Effective mass along ∇x from the ground state's density, in a hexagonal lattice with space group P3̄1m

In the infinite continuum, H = −∇² + (∇²√ρ)/√ρ has ground state √ρ, where

ρ = 1 − 0.1 C₁ − 0.15 C₂
C₁ = cos x + cos y + cos(x − y)
C₂ = cos(2x − y + z) + cos(x − 2y − z) + cos(x + y − z)

The coordinates are the phases of the reciprocal basis vectors, in which ∇² = ∂x² + ∂x∂y + ∂y² + 0.25∂z². For small k along ∇x the lowest band is φ|k|². Bound φ = m/m*, which is also a mean-field condensate's superfluid fraction at this density.

Bounds are rounded outwards (lower ones down, upper ones up). Percentages come from the printed numbers.

For periodic u, the state √ρ exp(iκ(x + u)) has energy κ²J, where J = ⟨ρ|∇(x + u)|²⟩ is a mean over the cell. The best u is exact to order κ², so φ = min J. Subdivision and a term-by-term estimate prove 0.25 ≤ ρ ≤ 1.61, so φ ≥ 0.25. By Cauchy–Schwarz, any conserved current also gives a lower bound. A uniform one gives φ ≥ 1/⟨1/ρ⟩ ≥ 0.94. At fixed x, ρ averages to 1 − 0.1 cos x, so the best u(x) gives the harmonic mean of that, φ ≤ 0.995.

Any u has a residual r = ∇·ρ∇(x + u), and correcting it would lower J by exactly ⟨r (−∇·ρ∇)⁻¹ r⟩. Replacing ρ there by its extremes puts the minimum between J − R/0.25 and J − R/1.61, where R = ⟨r (−∇²)⁻¹ r⟩. These 19 waves are needed, with −∇²f = tf:

wave | t | mean square
f₁ = sin x | 1 | 1/2
f₂ = sin y + sin(x − y) | 1 | 1
f₃ = sin(2x − y + z) + sin(x + y − z) | 3.25 | 1
f₄ = sin x cos z | 1.25 | 1/4
f₅ = sin(y − z) + sin(x − y + z) | 1.25 | 1
f₆ = sin(y + z) + sin(x − y − z) | 1.25 | 1
f₇ = sin(2x − y) + sin(x + y) | 3 | 1
f₈ = sin 2x | 4 | 1/2
f₉ = sin(2x − y − 2z) + sin(x + y + 2z) | 4 | 1
f₁₀ = sin 2y + sin(2x − 2y) | 4 | 1
f₁₁ = sin 2x cos z | 4.25 | 1/4
f₁₂ = sin(2y − z) + sin(2x − 2y + z) | 4.25 | 1
f₁₃ = sin(2y + z) + sin(2x − 2y − z) | 4.25 | 1
f₁₄ = sin(3x − y + z) + sin(2x + y − z) | 7.25 | 1
f₁₅ = sin(3x − 2y + z) + sin(x + 2y − z) | 7.25 | 1
f₁₆ = sin(2x − 3y − z) − sin(x − 3y − z) | 7.25 | 1
f₁₇ = sin 3x | 9 | 1/2
f₁₈ = sin 3y + sin(3x − 3y) | 9 | 1
f₁₉ = sin(4x − 2y + 2z) + sin(2x + 2y − 2z) | 13 | 1

∇x·∇C₁ = −f₁ − 0.5 f₂ and ∇x·∇C₂ = −1.5 f₃. So u = 0 has r = 0.1 f₁ + 0.05 f₂ + 0.225 f₃ and R = 0.1²×(1/2)/1 + 0.05²×1/1 + 0.225²×1/3.25 ≈ 0.02308, giving 0.907 ≤ φ ≤ 0.986, which gains nothing from below. Next vary u in f₁, f₂ and f₃.

−∇·(C₁∇f₁) = (1/4) f₂ + (3/4) f₇ + f₈
−∇·(C₂∇f₁) = (1/4) f₅ + (1/2) f₁₃ + (5/4) f₁₄
−∇·(C₁∇f₂) = (1/2) f₁ − (1/4) f₂ + (3/4) f₇ + f₁₀
−∇·(C₂∇f₂) = (1/2) f₄ − (1/4) f₆ + f₁₁ − (1/2) f₁₂ + (5/4) f₁₅ + (5/4) f₁₆
−∇·(C₁∇f₃) = (7/4) f₄ + (7/8) f₅ + (13/4) f₁₁ + (13/8) f₁₂ + (19/8) f₁₄ + (19/8) f₁₅
−∇·(C₂∇f₃) = f₉ + (9/2) f₁₇ + (9/4) f₁₈ + (13/4) f₁₉

With coefficients c₁, c₂ and c₃, J = 1 − 0.1 c₁ − 0.1 c₂ − 0.45 c₃ + 0.5 c₁² − 0.05 c₁c₂ + 1.025 c₂² + 3.25 c₃². Near its minimum, u = 0.1 f₁ + 0.05 f₂ + 0.07 f₃ has J ≈ 0.97674 and
r = 0.0025 f₁ + 0.00125 f₂ − 0.0025 f₃ + 0.016 f₄ + 0.009875 f₅ − 0.001875 f₆ + 0.01125 f₇ + 0.01 f₈ + 0.0105 f₉ + 0.005 f₁₀ + 0.03025 f₁₁ + 0.007625 f₁₂ + 0.0075 f₁₃ + 0.035375 f₁₄ + 0.026 f₁₅ + 0.009375 f₁₆ + 0.04725 f₁₇ + 0.023625 f₁₈ + 0.034125 f₁₉.
Then R ≈ 0.000861 (its largest parts being 20% from f₁₄, 14% from f₁₇ and 11% from f₁₅), so 0.9732 ≤ φ ≤ 0.9763. The best u has the symmetry of ∇x·∇ρ, and all such waves up to a cutoff give:

symmetrized waves in u | J ≤ | φ ≥ | φ ≤ | width/(1 − φ) | time
14 with t ≤ 3.25 | 0.9766 | 0.9737 | 0.9762 | 10% | 6 ms
32 with t ≤ 6.25 | 0.9765 | 0.9740 | 0.9761 | 8.6% | 2 ms
74 with t ≤ 10 | 0.97586 | 0.97534 | 0.97578 | 1.8% | 7 ms
164 with t ≤ 17 | 0.975724 | 0.975661 | 0.975715 | 0.22% | 8 ms
365 with t ≤ 29 | 0.9757058 | 0.9756987 | 0.9757047 | 0.025% | 17 ms

So 1.0249002 ≤ m*/m ≤ 1.0249066. Second order in ρ − 1 gives 1 − 0.02308, which is provably too high, by about 5.0% of 1 − φ. Along ∇z, φ lies in [0.9973, 0.9974], so that direction is lighter.

Changing the modulation gives:

ρ | second order | certified φ
1 − 0.05 C₁ − 0.075 C₂ | 0.9942 | [0.9941, 0.9942]
1 − 0.15 C₂ | 0.9844 | [0.9841, 0.9842]
1 − 0.1 C₁ | 0.9925 | [0.9922, 0.9923]